³⁷Cl in the d5/2–s1/2–d3/2 shell model with a Gaussian force

³⁷Cl is modelled as nine protons outside an inert ²⁸O core, in the finite basis of the orbits 0d5/2, 1s1/2 and 0d3/2 at ε = 0, 3.5 and 6 MeV. They interact only through the force v exp(−r₁₂²/(0.6 b)²), for oscillator orbitals of length b, with v = −48 MeV in spin singlets and −12 MeV in triplets. Bound the ground-state energy E, the lowest of 37 levels.

Bounds are rounded outwards (lower ones down, upper ones up). Gaps come from the printed numbers, and each set of other percentages is rounded to sum to 100%, counting any unlisted rest.

Diagonal elements of the interaction V, in MeV:
d5/2–d5/2, J = 0, 2, 4: −1.70, −0.51, −0.26
d5/2–s1/2, J = 2, 3: −0.61, −0.09
d5/2–d3/2, J = 1…4: −0.15, −0.31, −0.06, −0.88
s1/2–s1/2, J = 0: −1.35
s1/2–d3/2, J = 1, 2: −0.09, −0.43
d3/2–d3/2, J = 0, 2: −1.19, −0.30
Between J = 0 pairs in d5/2, s1/2, d3/2, V ≈ [−1.70, −0.53, −1.26; −0.53, −1.35, −0.43; −1.26, −0.43, −1.19].

Average over all determinants of (d5/2)⁶ (s1/2)² (d3/2)¹. Pair counts times means of the unrounded V are 15·(−0.4404) for d5/2–d5/2, 12·(−0.3023) for d5/2–s1/2, 6·(−0.4310) for d5/2–d3/2, 1·(−1.3465) for s1/2–s1/2 and 2·(−0.3023) for s1/2–d3/2. With Σε = 13, this centroid gives E ≤ −1.77.

H is the sum over 36 pairs of V + (ε₁ + ε₂)/8, whose lowest eigenvalues are at least −2.528 (J = 0), −1.044 (J = 2), −0.617 (J = 4) and −0.275 (J = 0). So E ≥ 36·(−2.528) ≥ −91.01. By Sasaki's bound one pair state holds at most (9 − 1)/2 = 4 pairs, so filling the multiplets gives E ≥ 4·(−2.528) + 20·(−1.044) + 12·(−0.617) ≥ −38.40.

Minimizing ⟨H⟩ over two-body density matrices that obey necessary conditions gives a lower bound. Coupled to good angular momentum, the matrix has 30 entries. D, Q and G require ⟨O†O⟩ ≥ 0 for O = aa, a†a† and a†a, and T1 and T2 require ⟨O†O + OO†⟩ ≥ 0 for a†a†a† and a†a†a, in blocks labelled by the rank of O. Where a row's optimum clearly violates a block not yet imposed, one is named.
conditions | blocks, largest size | E ≥ | gap | violated eigenvalue | time
D | 5, 5 | −90.977 | 2948% | G(1): −7.6 | 20 ms
DQ | 10, 5 | −4.294 | 78% | G(1): −0.50 | 20 ms
DG | 11, 8 | −2.790 | 28% | Q(0): −0.16 | 50 ms
DQG | 16, 8 | −2.172 | 7.9% | T1(3/2): −0.065 | 50 ms
+T1 | 22, 10 | −2.030 | 3.2% | T2(5/2): −0.0032 | 70 ms
+T2 | 29, 32 | −1.986 | 1.7% | – | 0.2 s
From above, Hartree–Fock (80 ms) gives −1.793 and diagonalization (37 states, 6 ms) gives −1.934. So −1.986 ≤ E ≤ −1.934 MeV, with the lower bound from the +T2 row, whose own certificate isn't printed. Gaps to that upper bound are shares of 3.02 MeV, the depth of V's lowest eigenvalue.

In the trial state, the DQG certificate's squares make up its gap of 0.238 MeV (G 59%, Q 21%, D 20%). Of its 6 G blocks, these matter most. Listed, from unrounded values, are the lowest eigenvalue at the DQ optimum, the MeV lost if the block is dropped, its squares' value in the trial state, and the main transitions in its leading square.
block | eigenvalue | loss | value | transitions
(1) | −0.50 | 0.38 | 0.09 | 75% d5/2→d5/2, 21% d3/2→d5/2
(2) | −0.43 | 0.032 | 0.05 | 53% d3/2→d5/2, 31% s1/2→d5/2, 9% d3/2→s1/2
(3) | −0.50 | 0.0067 | 0.01 | 65% s1/2→d5/2, 27% d5/2→d5/2, 8% d5/2→s1/2

The orbits' occupations (uncertified), and the number of pairs in the fullest J = 0 state, with I the total spin:
optimum | d5/2 | s1/2 | d3/2 | pairs | ⟨I²⟩
DQ | 5.73 | 1.27 | 2.00 | 3.17 | −10.4
DQG | 5.91 | 1.85 | 1.25 | 1.13 | 1.4
+T1 | 5.95 | 1.97 | 1.08 | 1.03 | 3.3
+T2 | 5.96 | 1.98 | 1.06 | 1.02 | 3.4
Hartree–Fock | 6.00 | 1.99 | 1.01 | 1.00 | 3.8
diagonalization | 5.98 | 1.98 | 1.04 | 1.01 | 3.8

The lowest level of each of these spins, with the same H, has these two lower bounds and upper bound:
I | DQG | +T2 | E ≤
1/2 | −2.17 | −1.50 | −0.07
3/2 | −2.00 | −1.96 | −1.93
5/2 | −0.62 | −0.58 | 0.75
7/2 | 1.36 | 1.39 | 4.13
9/2 | 3.94 | 3.96 | 3.99
11/2 | 8.16 | 9.85 | 9.86
Above the I = 3/2 level, I = 1/2 lies at 0.43 to 1.89, I = 5/2 lies at 1.35 to 2.71 and I = 9/2 lies at 5.89 to 5.95 MeV, and I = 7/2 and 11/2 lie above it too.